Three-photon Rabi model with a Kerr term: can a converged truncation be trusted?

A doublet (σz = ±1, σ₊ = σ₋† = |↑⟩⟨↓|) couples to an untruncated oscillator a. In units of a's quantum,
H = a†a + 1.5σz + 0.002a†²a² + 0.04(a³ + a†³)(σ₊ + σ₋).
Among the states that H connects to |0,↓⟩ (no quanta), the lowest level seems to settle when a few are kept. Is that plateau the sector's ground energy?

Bounds are rounded outwards (lower ones down, upper ones up). Gaps and percentages come from the printed numbers, and the percentage for the plateau is rounded up.

a³σ₊ annihilates |0,↓⟩, and a†³σ₊ and a†³σ₋ alternately generate |0,↓⟩, |3,↑⟩, |6,↓⟩, |9,↑⟩, |12,↓⟩, …. In this chain d(n) = ⟨n|H|n⟩ and β(n) = ⟨n−1|H|n⟩², counting sites from 0.
|6j,↓⟩: d(2j) = 6j − 1.5 + 0.002(6j)(6j−1) = 0.072j² + 5.988j − 1.5, β(2j) = 0.0016(6j)(6j−1)(6j−2).
|6j+3,↑⟩: d(2j+1) = (6j+3) + 1.5 + 0.002(6j+3)(6j+2) = 0.072j² + 6.06j + 4.512, β(2j+1) = 0.0016(6j+3)(6j+2)(6j+1).
Thus d = −1.5, 4.512, 4.56, 10.644, 10.764, 16.92, 17.112, 23.34, … and β = 0, 0.0096, 0.192, 0.8064, 2.112, 4.368, 7.8336, 12.768, ….

Cut after sites 1, 2, 3, 4, 6 and 8, the chain gives the upper bounds −1.50159638, −1.50160483, −1.50160492, −1.50160492, −1.50160492 and −1.50160492.

Further along, a flat wave of alternating sign has about this energy:
n | (d(n) + d(n+1))/2 | β(n+1) | β(n+2) | mean d minus both √β
2 | 7.602 | 0.8064 | 2.112 | 5.25
4 | 13.842 | 4.368 | 7.8336 | 8.95
10 | 33.426 | 52.3776 | 68.544 | 17.9
20 | 68.946 | 381.2256 | 439.296 | 28.5
40 | 150.786 | 2905.1616 | 3124.8 | 41.0
100 | 482.706 | 44069.2896 | 45395.712 | 59.7
200 | 1323.906 | 349066.5696 | 354311.232 | 138
400 | 4086.306 | 2778645.1296 | 2799502.272 | 746

For any weight q > 0, a link can lower the energy by at most qψ(n)² + (β/q)ψ(n−1)², by a completed square. So H ≥ diag R, with R(n) = d(n) − q(n) − β(n+1)/q(n+1) and q(0) = 0. The weights q(2j) = 0.002(6j)(6j−1) and q(2j+1) = 0.002(6j+3)(6j+2) give
R(2j) = 0.072j² + 5.988j − 1.5 − 0.002(6j)(6j−1) − 0.8(6j+1) = 1.2j − 2.3,
R(2j+1) = 0.072j² + 6.06j + 4.512 − 0.002(6j+3)(6j+2) − 0.8(6j+4) = 1.2j + 1.3.
So the lowest energy is E ≥ R(0) = −2.3.

Now keep up to 5 sites exact. Beyond site 4, R(n) ≥ R(6) = 1.3 ≥ x = −1.50162, so there the pivots of H − x, eliminated inwards by p(n) = d(n) − x − β(n+1)/p(n+1), are at least q(n). From q(5) = 0.42, rounding down:
p(4): 12.26562 − 4.368/0.42 → 1.86562
p(3): 12.14562 − 2.112/1.86562 → 11.01355
p(2): 6.06162 − 0.8064/11.01355 → 5.9884
p(1): 6.01362 − 0.192/5.9884 → 5.98155
p(0): 0.00162 − 0.0096/5.98155 → 0.00001
All are positive, so E ≥ −1.50162. Each row below is a separate certificate, whose pivots keep more digits than the worked ones. With S = d(0) − E ≈ 0.00160:
last site kept | lower (pivots) | upper (chain cut there) | gap/S | time
1 | −1.5035 | −1.5015 | 1.3 | 5 ms
2 | −1.50172 | −1.50160 | 0.075 | 6 ms
3 | −1.50160512 | −1.50160492 | 1.3e-4 | 6 ms
4 | −1.5016049371 | −1.5016049286 | 5.3e-6 | 5 ms

So the plateau is the lowest level, to within 0.002% of S. The last trial state peaks on site 0, |0,↓⟩, with ⟨a†a⟩ ≈ 8.13e-4 and ⟨σz⟩ ≈ −0.999 (uncertified). The first bound is short by 49900% of S.